Bazley's bounds for two electrons in a three-dimensional trap, with screened Coulomb repulsion

Two electrons in ℝ³ have H = ½(p₁² + p₂² + r₁² + r₂²) + V in oscillator units, with V = 3/(0.25r + r³) at distance r. E is the lowest level with relative angular momentum 1 (a triplet) and an unexcited centre of mass.

Bounds are rounded outwards (lower ones down, upper ones up). Gaps and other percentages come from the printed numbers.

Write the state as f(r) times the free r exp(−r²/4). On f, H = 4 + K + V, and means ⟨…⟩ have the weight r⁴ exp(−r²/2). Here Krᵏ = k rᵏ − k(k + 3) rᵏ⁻², so Kr² = −10 + 2r² and Kr⁴ = −28r² + 4r⁴. ⟨Krᵏ⟩ = 0 and ⟨r⟩ = μ = (8/3)√(2/π) ≈ 2.127692 give ⟨r²⟩ = 5, ⟨r³⟩ = 6μ, ⟨r⁴⟩ = 35, ⟨r⁵⟩ = 48μ, ⟨r⁶⟩ = 315, ⟨r⁷⟩ = 480μ, ⟨r⁸⟩ = 3465, ⟨r⁹⟩ = 5760μ and ⟨r¹¹⟩ = 80640μ.

K has eigenfunctions f₀ = 1, f₁ = 1 − (1/5)r² and f₂ = 1 − (2/5)r² + (1/35)r⁴, at 0, 2 and 4, and ⟨f₁²⟩ = ⟨1 − (2/5)r² + (1/25)r⁴⟩ = 1 − 2 + 7/5 = 2/5 and ⟨f₂²⟩ = ⟨1 − (4/5)r² + (38/175)r⁴ − (4/175)r⁶ + (1/1225)r⁸⟩ = 1 − 4 + 38/5 − 36/5 + 99/35 = 8/35. If P projects on the first n, Schwarz's inequality gives Bazley's V ≥ P(PV⁻¹P)⁻¹P. K plus this smaller operator is an n × n matrix with all other levels untouched, so its levels are lower bounds. V⁻¹ = (0.25r + r³)/3 needs
⟨f₀|0.25r + r³|f₀⟩ = ⟨(1/4)r + r³⟩ = (1/4)μ + 6μ = (25/4)μ
⟨f₀|0.25r + r³|f₁⟩ = ⟨(1/4)r + (19/20)r³ − (1/5)r⁵⟩ = (1/4)μ + (57/10)μ − (48/5)μ = −(73/20)μ
⟨f₁|0.25r + r³|f₁⟩ = ⟨(1/4)r + (9/10)r³ − (39/100)r⁵ + (1/25)r⁷⟩ = (1/4)μ + (27/5)μ − (468/25)μ + (96/5)μ = (613/100)μ
⟨f₀|0.25r + r³|f₂⟩ = ⟨(1/4)r + (9/10)r³ − (11/28)r⁵ + (1/35)r⁷⟩ = (1/4)μ + (27/5)μ − (132/7)μ + (96/7)μ = (71/140)μ
⟨f₁|0.25r + r³|f₂⟩ = ⟨(1/4)r + (17/20)r³ − (401/700)r⁵ + (3/28)r⁷ − (1/175)r⁹⟩ = (1/4)μ + (51/10)μ − (4812/175)μ + (360/7)μ − (1152/35)μ = −(2543/700)μ
⟨f₂|0.25r + r³|f₂⟩ = ⟨(1/4)r + (4/5)r³ − (261/350)r⁵ + (37/175)r⁷ − (111/4900)r⁹ + (1/1225)r¹¹⟩ = (29833/4900)μ.
Normalized, V⁻¹ ≈ [[4.433, −4.093, 0.7523], [−4.093, 10.87, −8.521], [0.7523, −8.521, 18.89]], which is inverted before rounding.
n = 1 gives the level 3/((25/4)μ) ≈ 0.226 < 2, so E − 4 ≥ 0.225.
For n = 2, inverting and adding K gives [[0.34587, 0.13025], [0.13025, 2.14105]], with lowest eigenvalue 1.24346 − √(0.89759² + 0.13025²) ≈ 0.336 < 4, so E − 4 ≥ 0.336.
For n = 3, inverting and adding K gives [[0.417, 0.223, 0.084], [0.223, 2.261, 0.109], [0.084, 0.109, 4.099]], with lowest eigenvalue 0.389 < 6, so E − 4 ≥ 0.389.

Rayleigh–Ritz in the same functions gives upper bounds. Here are the bounds on E − 4, with gaps relative to V's shift of this level, about 0.460.
n | lower | upper | gap
1 | 0.225 | 0.615 | 85%
2 | 0.336 | 0.494 | 34%
4 | 0.416 | 0.468 | 11%
8 | 0.449 | 0.461 | 2.6%
16 | 0.4580 | 0.4599 | 0.41%
32 | 0.45951 | 0.45972 | 0.046%
The last step divides the gap by 0.41/0.046 ≈ 8.9 ≈ 2^3.2, and 88% of the rest is the lower bound's, measured from the middle of the final enclosure. Even functions miss the cusp f′(0)/f(0) = 3. Inner projections and Rayleigh–Ritz on 16 powers of r, odd ones included (0.12 s), give 0.459693838 ≤ E − 4 ≤ 0.459693876. Altogether 4.459693838 ≤ E ≤ 4.459693876.